Weighted cluster bounds for the t–Jz model on the edge-centred cubic lattice at n = 1/4

Spin-½ electrons move on an infinite three-dimensional lattice with sites A, B, C and D in each cell, and the operators c are projected so that no site is doubly occupied. Each cell's bonds, with the far end's cell offset in brackets, are A–B, A–C, A–D, B–A(1,0,0), C–A(0,1,0), D–A(0,0,1). Coordination numbers are 6 for A, and 2 for B, C and D.

  H = Σ_bonds [−t T_ij + Jz(Sᶻ_i Sᶻ_j − (1/4) n_i n_j)],

with T_ij = Σ_σ (c†_iσ c_jσ + h.c.), n_i = n_i↑ + n_i↓ and S_i the spin at i. Here t = 1 and Jz = 0.4. There are n = 1/4 electrons per site, or 1 per cell, with any magnetization, and e is the ground-state energy per site. How well do clusters of 2 to 10 sites bound e from below?

Bounds are rounded outwards (lower ones down, upper ones up), and levels are rounded down unless marked “about”. Unless stated otherwise, gaps and percentages come from the printed numbers.

Single bonds. Sharing each site's terms equally among its bonds writes H − μ Σ n_i, with μ = −3.5, as a sum of two-site operators h.
  6 per cell (1 = A, 2 = B): h = −T_12 + 0.4 Sᶻ_1 Sᶻ_2 − 0.1 n_1 n_2 + (7/12) n_1 + 1.75 n_2. With N = 0 to 2 electrons the lowest levels are 0, 7/6 − (1/12)√193 ≥ 0.0089 and 32/15.
A cell has ⟨Σ n_i⟩ = 1, so e ≥ [6 × (0) − 3.5]/4 = −0.8750.

Upper bounds come from trial states. Uncorrelated sites, filled at random, have energy −3/320. A Fermi sea with one fixed spin direction on each site (a net spin of 0.12 per site) gives e ≤ −0.6031. Separate rods holding 5/6 of the bonds, in matrix-product states of bond dimension 50, give e ≤ −0.5479. A gap is the distance from a lower bound to −0.6031, relative to the energy −3/320 + 0.6031 ≈ 0.5937 gained over the uncorrelated sites.

Anderson's clusters. Averaging a ground state over the lattice's symmetries keeps its energy and gives equivalent terms equal means. The equivalent sites are B ~ C ~ D. So if a cluster operator h has the same total coefficient, for each type of term, as one cell of H − μ Σ n_i, then 4e − μ = ⟨h⟩, which is at least the lowest level λ of h over all sectors of particle number and Sᶻ. Each bound has its own best μ, and a cluster's means refer to a mixture of the lowest states of h with the right density. The table gives the lower bound on e when each total is shared equally, and when the shares are optimized. Sites are named by position, so B100 is site B of cell (1,0,0).
row | sites | shape | bonds | largest sector | equal weights | optimized | gap | seconds
(a) | A000 B000 C000 | path | 2 | 6 | −0.8661 | −0.8661 | 44% | <0.1
(b) | A000 B000 A100 | path | 2 | 6 | −0.8486 | −0.8486 | 41% | <0.1
(c) | A000 B000 C000 D000 | star | 3 | 12 | −0.8661 | −0.8661 | 44% | <0.1
(d) | A000 B000 C000 A010 | path | 3 | 12 | −0.8328 | −0.7894 | 31% | 0.1
(e) | B010 C100 A110 B110 C110 | star | 4 | 30 | −0.7850 | −0.7850 | 31% | <0.1
(f) | A000 B000 C000 A010 A100 | path | 4 | 30 | −0.7697 | −0.7638 | 27% | 0.2
(g) | B011 C101 D110 A111 B111 C111 | star | 5 | 90 | −0.7427 | −0.7427 | 24% | 0.1
(h) | A000 B000 C000 D000 A001 A010 | tree | 5 | 90 | −0.7908 | −0.7503 | 25% | 0.3
(i) | B011 C101 D110 A111 B111 C111 D111 | star | 6 | 210 | −0.7198 | −0.7198 | 20% | 0.3
(j) | A000 B000 C000 A010 B010 A100 C100 A110 | 8-ring | 8 | 560 | −0.7398 | −0.7398 | 23% | 0.6
(k) | A011 B011 C101 D110 A111 B111 C111 D111 | tree | 7 | 560 | −0.7717 | −0.7198 | 20% | 1
(l) | A000 B000 C000 D000 A001 B001 A100 D100 A101 | 8-ring, one dangling site | 9 | 1680 | −0.7516 | −0.7271 | 21% | 4
(m) | A011 B011 C101 D110 A111 B111 C111 D111 A211 | tree | 8 | 1680 | −0.7618 | −0.6937 | 15% | 4
(n) | A001 B001 C001 D010 A011 B011 D011 A101 C101 A111 | 8-ring, two dangling sites | 10 | 4200 | −0.7603 | −0.7130 | 19% | 12
(o) | A011 B011 A101 C101 A110 D110 A111 B111 C111 D111 | tree | 9 | 4200 | −0.7507 | −0.6788 | 13% | 12
With equal weights (c), (h), (j), (k), (l), (m), (n) and (o) each lose to some smaller cluster. Optimized, (m) with 9 sites beats every equal-weight row. At equal size, optimized (k) beats (j), (m) beats (l) and (o) beats (n) despite having fewer bonds.

Number the sites as listed, from 1. Row (d) has bonds 12 13 34. Its optimized weights, at μ = −1.87, round to
  h = −1.29 T_12 − 2.53 T_13 − 2.18 T_34 + 0.74 Sᶻ_1 Sᶻ_2 + 0.84 Sᶻ_1 Sᶻ_3 + 0.82 Sᶻ_3 Sᶻ_4 − 0.05 n_1 n_2 − 0.33 n_1 n_3 − 0.22 n_3 n_4 + 1.39 n_1 + 0.48 n_4 + 0.8 n_2 + 4.81 n_3.
With 0, 1, 2, … electrons the lowest levels are about 0.00, −1.287, −1.291, 0.35, 6.28. The proved minimum gives e ≥ [−1.2910 − 1.87]/4 ≥ −0.7903. A separate certificate, not shown, has less rounded coefficients, and its own minimum over all particle numbers gives −0.7894.

Row (f) has bonds 12 13 25 34. Its optimized weights, at μ = −2.28, round to
  h = −3.48(T_12 + T_13)/2 − 2.52(T_25 + T_34)/2 + 1.21(Sᶻ_1 Sᶻ_2 + Sᶻ_1 Sᶻ_3)/2 + 1.19(Sᶻ_2 Sᶻ_5 + Sᶻ_3 Sᶻ_4)/2 − 0.34(n_1 n_2 + n_1 n_3)/2 − 0.26(n_2 n_5 + n_3 n_4)/2 + 1.28 n_1 + (n_4 + n_5)/2 + 6.84(n_2 + n_3)/2.
The levels are about 0.00, −0.774, −0.775, −0.16, 3.24, 7.92. The proved minimum gives e ≥ [−0.7754 − 2.28]/4 ≥ −0.7639. A separate certificate with less rounded coefficients gives −0.7638.

Row (h) has bonds 12 13 14 36 45. Its optimized weights, at μ = −2.22, round to
  h = −0.09 T_12 − 3.57(T_13 + T_14)/2 − 2.34(T_36 + T_45)/2 + 0.03 Sᶻ_1 Sᶻ_2 + 1.28(Sᶻ_1 Sᶻ_3 + Sᶻ_1 Sᶻ_4)/2 + 1.09(Sᶻ_3 Sᶻ_6 + Sᶻ_4 Sᶻ_5)/2 + 1.69 n_1 n_2 − 1.52(n_1 n_3 + n_1 n_4)/2 − 0.77(n_3 n_6 + n_4 n_5)/2 + 1.2 n_1 + 1.02(n_5 + n_6)/2 − 0.41 n_2 + 7.07(n_3 + n_4)/2.
The levels are about 0.00, −0.780, −0.781, −0.61, 0.41, 3.34, 7.68. The proved minimum gives e ≥ [−0.7813 − 2.22]/4 ≥ −0.7504. A separate certificate with less rounded coefficients gives −0.7503.

Row (m) has bonds 12 25 35 45 56 57 58 69. In its certificate, at μ = −1.34, h is the sum over rows of the coefficient times the average of the operators.
operators | equal share | mean at equal shares (uncertified) | optimized coefficient, rounded
T_ij, total −6:
  T_12, T_69 | 1/4 | 0.65 | −1.66
  T_25, T_56 | 1/4 | 0.46 | −2.79
  T_35, T_45, T_57, T_58 | 1/2 | 0.44 | −1.55
Sᶻ_i Sᶻ_j, total 2.4:
  Sᶻ_1 Sᶻ_2, Sᶻ_6 Sᶻ_9 | 1/4 | −0.003 | 3.77
  Sᶻ_2 Sᶻ_5, Sᶻ_5 Sᶻ_6 | 1/4 | −0.03 | 1.51
  Sᶻ_3 Sᶻ_5, Sᶻ_4 Sᶻ_5, Sᶻ_5 Sᶻ_7, Sᶻ_5 Sᶻ_8 | 1/2 | −0.01 | −2.88
n_i n_j, total −0.6:
  n_1 n_2, n_6 n_9 | 1/4 | 0.02 | −1.1
  n_2 n_5, n_5 n_6 | 1/4 | 0.15 | −1.44
  n_3 n_5, n_4 n_5, n_5 n_7, n_5 n_8 | 1/2 | 0.02 | 1.94
n_i on A, total 1.34:
  n_1, n_9 | 2/3 | 0.34 | 0.57
  n_5 | 1/3 | 0.52 | 0.77
n_i on B, C and D, total 4.02:
  n_2, n_6 | 1/3 | 0.35 | 4.7
  n_3, n_4, n_7, n_8 | 2/3 | 0.12 | −0.68
The levels are about 0.00, −1.14, −1.434, −1.435, −1.399, −1.416, −1.438, −0.99, 0.43, 2.72. The proved minimum gives e ≥ [−1.4385 − 1.34]/4 ≥ −0.6947. A separate certificate with less rounded coefficients gives −0.6937. Equal weights let ⟨n_2⟩ exceed ⟨n_3⟩ by 0.23, and the optimum brings both to about 0.19.

Reweighting (m) gains 0.0681, or 43% of its gap at equal weights. By the unrounded bounds of separate runs, reweighting only n_i gives 69% of that gain, only n_i n_j gives 67%, only T_ij gives 20% and only Sᶻ_i Sᶻ_j gives 17%. Reweighting all but n_i gives 80%, all but n_i n_j gives 97%, all but T_ij gives 92% and all but Sᶻ_i Sᶻ_j gives 97%.

The gap 0.0906 of (m) splits among the terms of H by the difference of their uncertified means:
term | coefficient per site | mean in the bound | in the best trial state | part of the gap
T_ij | −1.5 | 0.455 | 0.398 | 0.086
Sᶻ_i Sᶻ_j | 0.6 | −0.009 | 0.000 | 0.005
n_i n_j | −0.15 | 0.043 | 0.044 | −0.0002

Result: −0.6788 ≤ e ≤ −0.6031, a gap of 13%. The lower bound comes from row (o), by a separate certificate that is not shown.